Bounds on the spin states of two spin-1/2 ions joined by a ligand at 105°

The cluster has four orbitals and six electrons, with model parameters in eV:
- ions A and B: orbital d₁ at ε = −6; U = 8
- ligand L: orbitals x and y at ε = −6; U = 3, J = 0.6
Each atom has Σ εᵢnᵢ + U Σ nᵢ↑nᵢ↓, plus Kanamori's (U − 5J/2)nᵢnⱼ − 2J Sᵢ·Sⱼ + J(c†ᵢ↑c†ᵢ↓cⱼ↓cⱼ↑ + h.c.) for each pair of its orbitals. The hopping −t Σσ (c†ᵢσ cⱼσ + h.c.) has t = 0.79 for A(d₁)–L(x); t = −0.79 for B(d₁)–L(x); t = 0.61 for A(d₁)–L(y) and B(d₁)–L(y).

E(S) is this finite model's lowest energy with total spin S, measured from −24 eV, the rounded minimum without hopping. Which spin is lowest, and how much of the Hilbert space does a proof need?

Bounds are rounded outwards (lower ones down, upper ones up, after a tiny safety margin that can shift even round values). Differences and percentages come from the printed numbers.

Write n(s) for an atom with n electrons and spin s. The atomic multiplets used below are
- A and B: 0(0) at 0; 1(1/2) at −6; 2(0) at −4
- L: 2(1) at −10.8; 2(0) at −9.6 and −8.4; 3(1/2) at −12; 4(0) at −12

Sort the states of spin S into classes by the multiplet on each atom, merging classes that differ by a symmetry of the bond pattern. If a state's parts have lengths xₖ, then ⟨H⟩ ≥ Σ fₖxₖ² − 2Σ τₖₗxₖxₗ, where fₖ is class k's atomic energy and τₖₗ, for l < k, is the norm of the hopping between two classes. So this comparison matrix's lowest eigenvalue bounds E(S) from below. The matrix has five classes for S = 0 and three classes for S = 1.

class | A L B | f | τ to earlier rows, S = 0 | τ to earlier rows, S = 1 | x² at the bound, S = 1 | true weight
1 | 1(1/2) 4(0) 1(1/2) | 0 | – | – | 0.744 | 0.747
2 | 2(0) 3(1/2) 1(1/2) | 2 | 1.41 to 1 | 1.41 to 1 | 0.242 | 0.240
3 | 2(0) 2(1) 2(0) | 5.2 | no such state | 1.41 to 2 | 0.014 | 0.013
4 | 2(0) 2(0) 2(0) | 6.4 | 1.41 to 2 | no such state | – | –
5 | 2(0) 2(0) 2(0) | 7.6 | 1.41 to 2 | no such state | – | –
6 | 2(0) 4(0) 0(0) | 8 | 1.41 to 2 | no such state | – | –

With their entries unrounded, the matrices' lowest eigenvalues are at least −0.91280 and −0.80545. Next, keep all states below a cut in f. Alone they give an upper bound. Keeping their coupling to the rest, whose own block is replaced by floors from its comparison matrix, gives a lower bound. For S = 1 the cuts keep 1, 5 and 6 of 6 states. The last row is a verified diagonalization, and the others took 0.03 s in all.

method | E(0) | E(1)
classes by charge alone | ≥ −0.86681 | ≥ −0.80545
classes by multiplet | ≥ −0.91280 | ≥ −0.80545
cut at 1 eV | [−0.913, 0.001] | [−0.806, 0.001]
cut at 3 eV | [−0.80057, −0.72985] | [−0.80089, −0.72985]
cut at 6 eV | [−0.80057, −0.72985] | [−0.80089, −0.80088]
all states | [−0.800561, −0.800560] | [−0.800888, −0.800887]

For S = 1 the multiplet bound misses the last row's upper end by 0.004563 eV, or 0.57% of |E(1)|, which measures the gain from hopping. Making the true state's couplings between classes all negative changes nothing, so the slack comes from its parts not attaining the norms and floors. Finer classes needn't help: for S = 0, splitting the charge classes by multiplet lowers the bound. The ground state is a triplet, and the singlet is 0.326 to 0.328 meV higher. Given its upper bound, the rows down to the cut at 3 eV already exclude the other spin shown. Comparing the bounds by multiplet with each other would wrongly favour S = 0.

With every hopping scaled, the bound by multiplet and a numerical eigenvector give these brackets.

factor | E(0) | E(1) | width/|E(1)|
0.25 | [−0.06193, −0.06105] | [−0.06112, −0.06107] | 0.082%
0.5 | [−0.244, −0.231] | [−0.23266, −0.23210] | 0.24%
1.5 | [−1.869, −1.546] | [−1.553, −1.540] | 0.84%
2 | [−2.991, −2.390] | [−2.388, −2.367] | 0.89%